Hydrogen in a hard sphere with an electric field and a magnetic field

In atomic units and without spin, H = ½(p + A)² − 1/r + 0.4z, with A = 0.45(−y, x, 0), in the continuum ball r < 3, with ψ = 0 at its wall. Enclose E, the lowest level with L_z = 0. Levels are counted within that sector.

Bounds are rounded outwards (lower ones and floors down, upper ones up). Gaps come from the printed numbers.

Split off U = 0.4z + 0.10125(x² + y²), which is at least −1.2 in the ball. The rest, including 0.45L_z, separates, and local energies bound its first levels:
level | orbital | at least | with U = −1.2
1 | 1s | −0.424 | −1.624
2 | 2p | 0.481 | −0.719
3 | 2s | 1.111 | −0.089
4 | 3d | 1.292 | 0.092
5 | 4f | 2.203 | 1.003

Try f = (3 − r)Y(0, 0), where Y(ℓ, m) are normalized spherical harmonics with Condon–Shortley signs.
  zY(0, 0) = r[(√3/3)Y(1, 0)], and ⟨r⟩ = 3/2.
  (x² + y²)Y(0, 0) = r²[(2/3)Y(0, 0) − (2√5/15)Y(2, 0)], and ⟨r²⟩ = 18/7.
With ⟨½p²⟩ = 5/9 and ⟨1/r⟩ = 5/6, ⟨H⟩ ≈ 5/9 − 5/6 + 0.17357, so E ≤ −0.104, and the variance is 0.5494. Temple's bound E ≥ ⟨H⟩ − variance/(ρ − ⟨H⟩) needs a floor ρ under level 2 but above ⟨H⟩, and −0.719 is too low.

To raise it, replace U by sU − 1.2(1 − s), so that every level rises with s. A floor ρ for one level then stays valid at larger s. There, each negative root of (H − ρ)v = μ(H − ρ)²v in a basis gives a floor ρ + 1/μ for one of the levels below (Lehmann). With 105 polynomials, and each s chosen beforehand from their Ritz values:
s | floor used | new floors, from level 1 | seconds, given the matrices
0.6 | 1.003 for level 5 | −0.875, 0.008, 0.770, 0.909 | 0.005
0.65 | 0.909 for level 4 | −0.816, 0.063, 0.843 | 0.005
1 | 0.843 for level 3 | −0.417, 0.434 | 0.004
With ρ = 0.434 as the floor for level 2, the single function f gives E ≥ −0.1042 − 0.5494/0.5382 ≥ −1.2. Three orthogonal functions, each normalized, do better:
function | row of H | row of H² | coefficient
(3 − r)Y(0, 0) | −0.104, 0.556, 0.370 | 0.5602, 0.9171, 0.3285 | 5
(3 − r)(r − 3/2)Y(0, 0) | 0.556, 1.369, 0.245 | 0.9171, 4.1683, 0.9083 | −1
r(3 − r)Y(1, 0) | 0.370, 0.245, 0.735 | 0.3285, 0.9083, 1.4744 | −1
That mixture has ⟨H⟩ ≈ −9.266/27 ≈ −0.343, ⟨H²⟩ ≈ 9.0083/27 ≈ 0.3336 and variance 0.216, so −0.63 ≤ E ≤ −0.34.

Lehmann's lower bound is Temple's for the best mixture. Here it and Ritz's upper bound use polynomials in r, x, y and z that vanish at the wall, and Δ ≈ 0.851 is the distance to level 2.
degree | functions | Lehmann from 0.434 | Ritz | gap/Δ | seconds, given the matrices
1 | 1 | −1.2 | −0.1 | 1.3 | 0.003
2 | 3 | −0.62 | −0.36 | 0.31 | 0.003
3 | 6 | −0.433 | −0.411 | 0.026 | 0.004
4 | 10 | −0.4174 | −0.4162 | 0.0014 | 0.004
5 | 15 | −0.41684 | −0.41667 | 2.0e-4 | 0.004
7 | 28 | −0.4167029 | −0.4167009 | 2.4e-6 | 0.004
9 | 45 | −0.4167010291 | −0.4167010238 | 6.2e-9 | 0.005
The first floor, −0.719, is below E itself.

The best function has ⟨z⟩ ≈ −0.487 (f has 0) and ⟨x² + y²⟩ ≈ 0.972 (f has 1.71), and its largest weights are 0.8948 on Y(0, 0), 0.0953 on Y(1, 0), 0.0092 on Y(2, 0), 5.8e-4 on Y(3, 0) and 2.8e-5 on Y(4, 0) (uncertified).

Scaling the applied fields:
factor | steps in s | level 2's floor before | after | lower | upper
0.1 | 1 | 0.361 | 0.480 | −0.42383 | −0.42382
0.3 | 1 | 0.121 | 0.475 | −0.42275 | −0.42274
0.7 | 2 | −0.359 | 0.380 | −0.41874 | −0.41873
1 | 3 | −0.719 | 0.434 | −0.41671 | −0.41670
1.3 | 3 | −1.079 | 0.413 | −0.41862 | −0.41861